Exactly solvable pieces for the spin-3/2 Heisenberg model on the body-centred tetragonal lattice, J = (1, 1/3)

Spins 3/2 sit on the infinite body-centred tetragonal lattice (square layers, each over the squares' centres of the last). Its 3D cell has one site (A), and A(0,0,1) is A shifted by (0,0,1) cells. Each cell's six bonds form two symmetry classes:
class 1, J₁ = 1: A–A(0,0,1), A–A(1,−1,0) (in a layer, making sheets)
class 2, J₂ = 1/3: A–A(1,0,0), A–A(0,1,0), A–A(1,0,1), A–A(0,1,1) (between layers, making a connected net)
H = Σ J Sᵢ·Sⱼ counts each bond once, with ħ = 1. Bound the ground-state energy per site, e.

Decimal bounds are rounded outwards (lower ones down, upper ones up). Gaps and percentages come from the printed numbers.

Let cₖ be the mean of ⟨S·S⟩ over class k. The classes have 2 and 4 bonds per site, so e = 2c₁ + (4/3)c₂. An operator inequality on a small piece, averaged over its symmetry copies, constrains c₁ and c₂ in any state. Minimizing e under such constraints gives a lower bound. A piece's sites are numbered as listed, and a sum of spins shares its letter with its quantum number.

Single bonds allow −15/4 ≤ c₁, c₂ ≤ 9/4, so e ≥ −25/2, with the optimum c = (−15/4, −15/4).

Stars.
(a) On the four-arm star {A, A(0,0,1), A(0,0,−1), A(1,−1,0), A(−1,1,0)}, K = S₂+S₃+S₄+S₅ and T = S₁+K give S₁·K = (1/2)T(T+1) − (1/2)K(K+1) − 15/8, with minimum −21/2 at (K, T) = (6, 9/2) (next −9 at (5, 7/2), then −15/2 at (4, 5/2)). Its four bonds of class 1 give 4c₁ ≥ −21/2, which the last optimum's −15 violates.
(b) On the twelve-arm star {A, A(1,0,0), A(−1,0,0), A(0,1,0), A(0,−1,0), A(0,0,1), A(0,0,−1), A(1,−1,0), A(−1,1,0), A(1,0,1), A(−1,0,−1), A(0,1,1), A(0,−1,−1)}, K = S₂+…+S₁₃ and T = S₁+K give S₁·K = (1/2)T(T+1) − (1/2)K(K+1) − 15/8, with minimum −57/2 at (K, T) = (18, 33/2) (next −27 at (17, 31/2), then −51/2 at (16, 29/2)). Its four class-1 and eight class-2 bonds give 4c₁ + 8c₂ ≥ −57/2, which the last optimum's −45 violates.
By (a) and (b), e = (1/3)(4c₁) + (1/6)(4c₁ + 8c₂) ≥ −7/2 − 19/4 = −33/4, now at c = (−21/8, −9/4).

Simplices.
(c) On the tetrahedron {A, A(1,0,0), A(0,1,0), A(0,0,−1)}, T = S₁+S₂+S₃+S₄ gives S₁·S₂ + S₁·S₃ + S₁·S₄ + S₂·S₃ + S₂·S₄ + S₃·S₄ = (1/2)T(T+1) − 15/2, with minimum −15/2 at T = 0 (next −13/2 at 1, then −9/2 at 2). Its bonds 1–4, 2–3 (class 1) and 1–2, 1–3, 2–4, 3–4 (class 2) give 2c₁ + 4c₂ ≥ −15/2, which the last optimum's −57/4 violates.
By (a) and (c), e = (1/3)(4c₁) + (1/3)(2c₁ + 4c₂) ≥ −7/2 − 5/2 = −6, now at c = (−21/8, −9/16).

Complete multipartite pieces.
(d) On the square {A, A(1,−1,1), A(0,0,1), A(1,−1,0)} (opposite corners first), K = S₁+S₂, L = S₃+S₄ and T = K+L give K·L = (1/2)T(T+1) − (1/2)L(L+1) − (1/2)K(K+1), with minimum −12 at (K, L, T) = (3, 3, 0) (next −11 at (3, 3, 1)). Its four bonds of class 1 give 4c₁ ≥ −12, which the last optimum's −21/2 satisfies.
They gain nothing, as c = (−21/8, −9/16) still satisfies all 6 inequalities kept for these pieces. The others aren't listed here.

Pieces with weighted inner bonds.
(e) On the 5-site piece {A, A(0,0,1), A(1,0,0), A(0,1,0), A(0,0,−1)}, K = S₃+S₄+S₅, L = S₂+K and T = S₁+L give 5S₁·L + 3(S₃·S₄ + S₃·S₅ + S₄·S₅) = (5/2)T(T+1) − (5/2)L(L+1) + (3/2)K(K+1) − 105/4, with minimum −165/4 at (K, L, T) = (3/2, 3, 3/2) and (5/2, 4, 5/2) (next −153/4 at (1/2, 2, 1/2) and (7/2, 5, 7/2)). Its bonds 1–2, 1–5, 3–4 (class 1) and 1–3, 1–4, 3–5, 4–5 (class 2), counted with their weights, give 13c₁ + 16c₂ ≥ −165/4, which the last optimum's −345/8 violates.
By (a) and (e), e = (11/48)(4c₁) + (1/12)(13c₁ + 16c₂) ≥ −77/32 − 55/16 = −187/32, now at c = (−21/8, −57/128).

Trial states give upper bounds.
Put A up, reversing with each step along the second or third axis. Then 2 of 2 and 2 of 4 bonds are antiparallel, so c = (−9/4, 0) and e ≤ −9/2 = −4.5.
On each antiparallel bond of class 1, with i up and j down, now apply exp(−2iθ SˣᵢSʸⱼ), and write s = sin θ, u = cos θ. These gates commute, and a partner of spin S shortens a site's mean spin by u^(2S). Summing 2S over a site's partners gives m = 12. With g = uᵐ⁻¹, a gated bond's ⟨S·S⟩ is multiplied by gᵢgⱼ + s(gᵢ + gⱼ), and any other's by u^(2S) for each partner that its ends don't share:
  c₁ = −(9/4)u²² − (9/2)su¹¹
  c₂ = 0
At s = 0.09, c ≈ (−2.4447, 0) and e ≤ −4.8894.

Each row keeps the pieces above it, except in the last column. Gaps run from the exact fractions above to the −4.8894 of the gated state, relative to its magnitude.
pieces added | inequalities kept for these pieces (the strongest for each left side) | e ≥ | gap | e ≥ from these and single bonds
single bonds | 4 | −12.5000 | 156% | −12.5000
stars | 7 | −8.2500 | 69% | −8.2500
simplices | 1 | −6.0000 | 23% | −7.5000
complete multipartite pieces | 6 | −6.0000 | 23% | −6.5000
pieces with weighted inner bonds | 160 | −5.8438 | 20% | −6.0270
The last column also rests on:
  4c₁ + 4c₂ ≥ −27/2, from equal weights on the square pyramid {A, A(1,0,0), A(0,1,1), A(0,1,0), A(1,0,1)}
  21c₁ + 13c₂ ≥ −63, from weights 7 (1–2, 1–3, 1–4, 1–5) and 3 (3–4, 3–5) on the 5-site piece {A, A(0,0,1), A(1,0,0), A(0,0,−1), A(1,−1,0)}
  for simplices, e = (4/3)c₁ + (1/3)(2c₁ + 4c₂) ≥ −5 − 5/2 = −15/2
  for complete multipartite pieces, e = (1/6)(4c₁) + (1/3)(4c₁ + 4c₂) ≥ −2 − 9/2 = −13/2
  for pieces with weighted inner bonds, e = (2/167)(13c₁ + 16c₂) + (44/501)(21c₁ + 13c₂) ≥ −165/334 − 924/167 = −2013/334
Of the inequalities kept in all rows together, 167 aren't printed above, as no bound in the table needs them.

So −5.8438 ≤ e ≤ −4.8894. The gated state leaves slack 0.7212 in (a) and 9.4689 in (e). Multiplied by 11/48 and 1/12, that is 17% and 83% of the gap of 0.9544. With e ≤ −4.8894, single bonds and the lettered inequalities force −2.625 ≤ c₁ ≤ −1.792; −0.979 ≤ c₂ ≤ 0.271.

Varying J₂ alone also uses:
  3c₁ + 8c₂ ≥ −57/4, from weights 1 (1–2, 1–3, 1–4, 1–5, 1–6, 2–3, 2–4, 2–5, 2–6, 3–4, 5–6) on the 6-site piece {A, A(0,0,1), A(−1,0,0), A(0,−1,0), A(1,0,1), A(0,1,1)}
  16c₁ + 31c₂ ≥ −225/4, from weights 5 (1–2, 3–4, 5–6) and 4 (1–3, 1–4, 1–5, 1–6, 2–3, 2–4, 2–5, 2–6) on the 6-site piece {A, A(1,0,0), A(0,1,0), A(0,0,−1), A(1,−1,0), A(1,0,1)}
  15c₁ + 32c₂ ≥ −225/4, from weights 5 (1–2, 3–4, 5–6) and 4 (1–3, 1–4, 1–5, 1–6, 2–3, 2–4, 2–5, 2–6) on the 6-site piece {A, A(0,0,1), A(−1,0,0), A(0,−1,0), A(1,0,1), A(0,1,1)}
  4c₁ + 16c₂ ≥ −30, from weights 2 (1–2, 1–3, 1–4, 1–5, 1–6, 1–7, 1–8, 1–9) and 1 (2–3, 4–5, 6–7, 8–9) on the four-triangle windmill {A, A(1,0,0), A(1,0,1), A(−1,0,0), A(−1,0,−1), A(0,1,0), A(0,1,1), A(0,−1,0), A(0,−1,−1)}
The bound is then a broken line:
J₂ | optimal c | e ≥
0 to 8/13 | (−21/8, −57/128) | −21/4 − (57/32)J₂
8/13 to 31/32 | (−505/196, −95/196) | −505/98 − (95/49)J₂
31/32 to 16/15 | (−225/188, −225/188) | −225/94 − (225/47)J₂
16/15 to 4/3 | (1/4, −15/8) | 1/2 − (15/2)J₂
4/3 to 2 | (3/4, −33/16) | 3/2 − (33/4)J₂